An exciton in a dielectric quantum well

Both carriers lie in the midplane of a slab of width L = 2, with 4 times its surroundings' permittivity, so v = 1/r + 2Σ 0.6ⁿ/√(r² + 4n²) over n ≥ 1. In excitonic units the relative motion in the continuum plane has H = −½∇² + V, with V = −v. Enclose E, the lowest level with angular momentum m = 3.

Bounds are rounded outwards (lower ones down, upper ones up), and coefficients so as to lower each tangent and raise the parabola. Gaps and percentages come from the printed numbers.

On radial functions, with measure r dr, H = −½(d²/dr² + (1/r)d/dr) + 4.5/r² + V. Near 0, v ≈ 1/r + 0.9163, and far out v ≈ 4/r − 60/r³. Since V ≥ −4/r, the Coulomb level with no nodes, n = 7/2, gives E ≥ −4²/(2·3.5²) = −32/49. V is convex in 1/r, so it lies above its tangent at r = 5, −0.1517 − 2.479/r. Hence E ≥ −0.1517 − 2.479²/(2·3.5²) ≥ −0.4026. V is concave in r², so it lies below the parabola −0.785 + 0.006213r² that touches at r = 6. Its frequency is ω = √0.012426, so E ≤ −0.785 + 4ω ≤ −0.339.

The positive function ψ = r³ (r + 2.5)^(1.475) exp(−0.88r) has
  Hψ/ψ = V − 0.3872 + 1.015/r + 3.363/(r + 2.5) − 0.3503125/(r + 2.5)².
Interval arithmetic shows that this exceeds −0.391 everywhere, so by Barta's theorem E does too.
Some values, each from the unrounded v:
r | r·v | V | tangent | parabola | Hψ/ψ
0.2 | 1.18 | −5.91 | −12.5 | −0.785 | −0.0277
0.6 | 1.53 | −2.56 | −4.28 | −0.783 | −0.202
1 | 1.85 | −1.85 | −2.63 | −0.779 | −0.286
3 | 2.81 | −0.936 | −0.978 | −0.729 | −0.385
4 | 3.06 | −0.765 | −0.771 | −0.686 | −0.389
6 | 3.37 | −0.561 | −0.565 | −0.561 | −0.389
9 | 3.61 | −0.401 | −0.427 | −0.282 | −0.386
10 | 3.66 | −0.366 | −0.400 | −0.164 | −0.385
30 | 3.94 | −0.131 | −0.234 | 4.81 | −0.382

Temple's E ≥ ⟨H⟩ − variance/(ρ − ⟨H⟩) needs a floor ρ under all but one level of m = 3. The tangent at r = 7, with n = 9/2, gives −0.0882 − 2.852²/(2·4.5²) ≥ −0.2891. That is used as ρ. The trial φ = r³ (1 + (187/350)r)exp(−0.82r) has Hφ = r³ (4817/4375 − (314347/1750000)r)exp(−0.82r) + (V + 1/r)φ, so ⟨H⟩ ≈ 0.2325 − 0.6199 = −0.3874, the first term being kinetic, with variance 4.48e-5. Subtracting 4.48e-5/0.0983 gives E ≥ −0.3879.

Lehmann's and Ritz's bounds from r³ (1 + (α − 2/7)r)exp(−αr), with a geometric sequence of α chosen afresh in each row. The moments (uncertified) are Ritz's, and the variance is that of the mixture with the highest Temple bound. Gaps are relative to the binding at the best upper bound.
functions | first α | ratio | ⟨r⟩ | ⟨v⟩ | variance | lower | upper | gap/binding | seconds, given the α
1 | 0.82 | – | 5.78 | 0.620 | 4.5e-5 | −0.38787 | −0.38741 | 0.0012 | 0.004
2 | 0.88 | 1.2 | 5.66 | 0.627 | 1.2e-6 | −0.3875716 | −0.3875620 | 2.5e-5 | 0.005
3 | 0.75 | 1.2 | 5.68 | 0.627 | 5.8e-7 | −0.3875700 | −0.3875654 | 1.2e-5 | 0.006
5 | 0.5 | 1.3 | 5.68 | 0.626 | 1.4e-8 | −0.38756719 | −0.38756704 | 3.9e-7 | 0.007

So −0.38756719 ≤ E ≤ −0.38756704. Half of the variance comes from r < 4.1 with one function, and from r < 11 with 5. Relative to the binding energy, the earlier lower bounds fall short of the best upper one by 69% (Coulomb), 3.9% (tangent) and 0.89% (Barta).

Varying L:
L | tangent | parabola | lower | upper
0.7 | −0.549 | −0.44 | −0.53262 | −0.53261
1.4 | −0.4566 | −0.378 | −0.44020 | −0.44019
2 | −0.4026 | −0.339 | −0.38757 | −0.38756
2.8 | −0.351 | −0.299 | −0.33793 | −0.33792
5.6 | −0.2524 | −0.2206 | −0.24364 | −0.24363